The 5gφ level of FeH²⁶⁺ at R = 0.3 bohr

An electron in ℝ³ has H = −½Δ − 26/r_A − 1/r_B in atomic units, with A and B fixed 0.3 apart. In ξ = (r_A+r_B)/0.3 and η = (r_B−r_A)/0.3, 5gφ has axial angular momentum m = 3, no node in ξ and one node in η. We enclose the 5gφ eigenvalue E.

Bounds are rounded outwards (lower ones down, upper ones up). Gaps and percentages come from the printed numbers, unless stated otherwise.

At R = 0 the level is the 5g state of charge 27, at −729/50. 4fφ and 5gφ never cross, so at large R they end at −169/8 (n = 4 on A) and −338/25 (n = 5 on A), 5gφ with parabolic numbers n₁ = 0, n₂ = 1. The united-atom series −729/50 + (1053/6875)R² estimates −14.5662, without proof.

With E = −(200/9)p², 2r_Ar_B(H−E) splits into
X = −∂(ξ²−1)∂ + 9/(ξ²−1) + p²(ξ²−1) − 8.1ξ on ξ > 1 and Y = −∂(1−η²)∂ + 9/(1−η²) + p²(1−η²) − 7.5η on |η| < 1.
Let α be X's lowest eigenvalue, and β Y's second. Both grow with p, and they cancel at the p of 5gφ. So any p and λ with α ≥ λ ≥ −β prove E ≥ −(200/9)p², and the reverse inequalities prove the reverse.

For a lower bound take p = 0.812 and λ = −20.3, and put ν = 8.1/2p = 2025/406 and x = 1.624(ξ−1). Expand in Laguerre functions, f = x^(3/2) e^(−x/2) Σ cₖLₖ⁽³⁾(x), whose squared norms go as the binomials C(k+3,3). X is the diagonal 3.248(k+2) − ν(ν−1) − 8.1, plus D†D with D = x d/dx + x/2 − 1619/406, minus 7.308/(x+3.248). D†D is a sum of squares that link neighbouring k. The last term is −9/4 plus more squares, since f²x/(x+3.248) is the minimum of (f−d)² + xd²/3.248 over a second series d with coefficients dₖ. Dropping the squares that reach k ≥ 3 can only lower X + 20.3. It leaves a diagonal tail ≥ 6.30 and this form, exact in the proof and rounded here:
−3.443c₀² − 0.7813c₁² + 30.53c₂² + (2.488c₀ + 4c₁)² + 4(1.488c₁ + 5c₂)² + 2.25(c₀ − d₀)² + 9(c₁ − d₁)² + 22.5(c₂ − d₂)² + 2.771(d₀ − d₁)² + 13.85(d₁ − d₂)².
Gaussian elimination, here and below on the exact form, gives the pivots 5.02 (d₀), 3.99 (c₀), 23.7 (d₁), 6.77 (c₁), 26.5 (d₂), 20.2 (c₂). Each negative one counts an eigenvalue under λ, and with no negative pivot, α ≥ −20.3.

On series Σ (2l+1)uₗPₗ⁽³⁾(η) of associated Legendre functions, Y − 20.3 has the form Σ C(l+3,6)[(2l+1)(l²+l−27.8)uₗ² + 7.5(l+4)(uₗ−uₗ₊₁)² + 0.659344(l+4)(l+5)(uₗ−uₗ₊₂)²/(2l+3)]. Dropping the squares that reach l ≥ 8 leaves a tail ≥ 44.2 and this symmetric 5×5 band matrix:
l | diagonal | to l+1 | to l+2 | pivot
3 | −54.00 | −52.5 | −4.103 | −54.0
4 | 11.31 | −420 | −30.21 | 62.4
5 | 3120 | −1890 | −127.8 | 344
6 | 23727 | −6300 | – | 11006
7 | 95258 | – | – | 90661
With one negative pivot, β ≥ 20.3 and E ≥ −(200/9)(0.812)² ≥ −14.66.

For an upper bound keep every square, but set the coefficients with k ≥ 3 or l ≥ 8 to zero, which can only raise α and β. At p = 0.807, λ = −20.4 and ν = 1350/269, X + 20.4 gives
−3.662c₀² − 1.735c₁² + 27.94c₂² + (2.519c₀ + 4c₁)² + 4(1.519c₁ + 5c₂)² + 10(0.5186c₂)² + 2.25(c₀ − d₀)² + 9(c₁ − d₁)² + 22.5(c₂ − d₂)² + 2.788(d₀ − d₁)² + 13.94(d₁ − d₂)² + 41.82d₂²,
which is about −1.6 at (d₀, c₀, d₁, c₁, d₂, c₂) = (3, 9, −1, −4, 0, 1), so α < −20.4. Y − 20.4 gives Σ C(l+3,6)[(2l+1)(l²+l−27.9)uₗ² + 7.5(l+4)(uₗ−uₗ₊₁)² + 0.651249(l+4)(l+5)(uₗ−uₗ₊₂)²/(2l+3)]:
l | diagonal | to l+1 | to l+2 | pivot
3 | −54.75 | −52.5 | −4.052 | −54.7
4 | 4.639 | −420 | −29.84 | 55.0
5 | 3087 | −1890 | −126.2 | −61.7
6 | 24018 | −6300 | – | 96502
7 | 113328 | – | – | 113546
With 2 negative pivots, β < 20.4 and E < −14.47.

Keeping N Laguerre and L Legendre terms, and tuning p, gives these bounds on E. The spreads are the distances between the two bounds on α, and on β, at the true p.
N | L | α spread | β spread | lower | upper | gap/(−E) | time
0 | 0 | – | – | −25.2 | none | – | 6 ms
2 | 3 | 1 | 1 | −15.8 | −14.1 | 12% | 7 ms
3 | 5 | 0.01 | 0.001 | −14.5680 | −14.5596 | 0.058% | 7 ms
4 | 5 | 8×10⁻⁵ | 0.001 | −14.56447 | −14.56374 | 0.0050% | 7 ms
4 | 7 | 8×10⁻⁵ | 9×10⁻⁸ | −14.563800 | −14.563752 | 0.00033% | 7 ms
5 | 7 | 3×10⁻⁶ | 9×10⁻⁸ | −14.5637792 | −14.5637773 | 1.3×10⁻⁵% | 7 ms
6 | 7 | 2×10⁻⁷ | 9×10⁻⁸ | −14.56377846 | −14.56377826 | 1.4×10⁻⁶% | 8 ms
The first row, with no squares, solves 8p + 4.05/p − 16.4025/p² = −2.15. With long cuts but one whole group of squares omitted, the bound is −21.2 without 7.5(1−η) (46% too low), −16.1 without D†D (11% too low), −15.57 without the differences of the dₖ (6.9% too low) and −14.89 without p²(1−η²) (2.2% too low). The estimate −14.5662 was 0.017% too low.

Uncertified, the eigenfunctions of X and Y for 5gφ have ⟨ξ⟩ = 5.688, ⟨ξ²⟩ = 35.69, ⟨η⟩ = 0.041 and ⟨η²⟩ = 0.258. So ⟨1/r_A⟩ = (20/3)(5.688 + 0.041)/(35.69 − 0.258) = 1.08, ⟨1/r_B⟩ = (20/3)(5.688 − 0.041)/(35.69 − 0.258) = 1.06. Their unrounded values give ⟨−½Δ⟩ = 14.5 and, by the virial theorem, dE/dR = 0.12.

Changing the number of ξ nodes from 0, cuts that reach a gap of 0.01% before rounding give:
level | ξ, η nodes | p | N | L | E
5gφ | 0, 1 | 0.81 | 4 | 5 | [−14.565, −14.563]
6gφ | 1, 1 | 0.67 | 6 | 5 | [−10.116, −10.115]
7gφ | 2, 1 | 0.58 | 12 | 5 | [−7.4329, −7.4327]
8gφ | 3, 1 | 0.51 | 21 | 5 | [−5.6914, −5.6912]
9gφ | 4, 1 | 0.45 | 33 | 5 | [−4.4972, −4.4971]
Written as −729/(2(n−δ)²), their midpoints have the quantum defects δ ≈ −0.003, −0.003, −0.003, −0.003 and −0.003.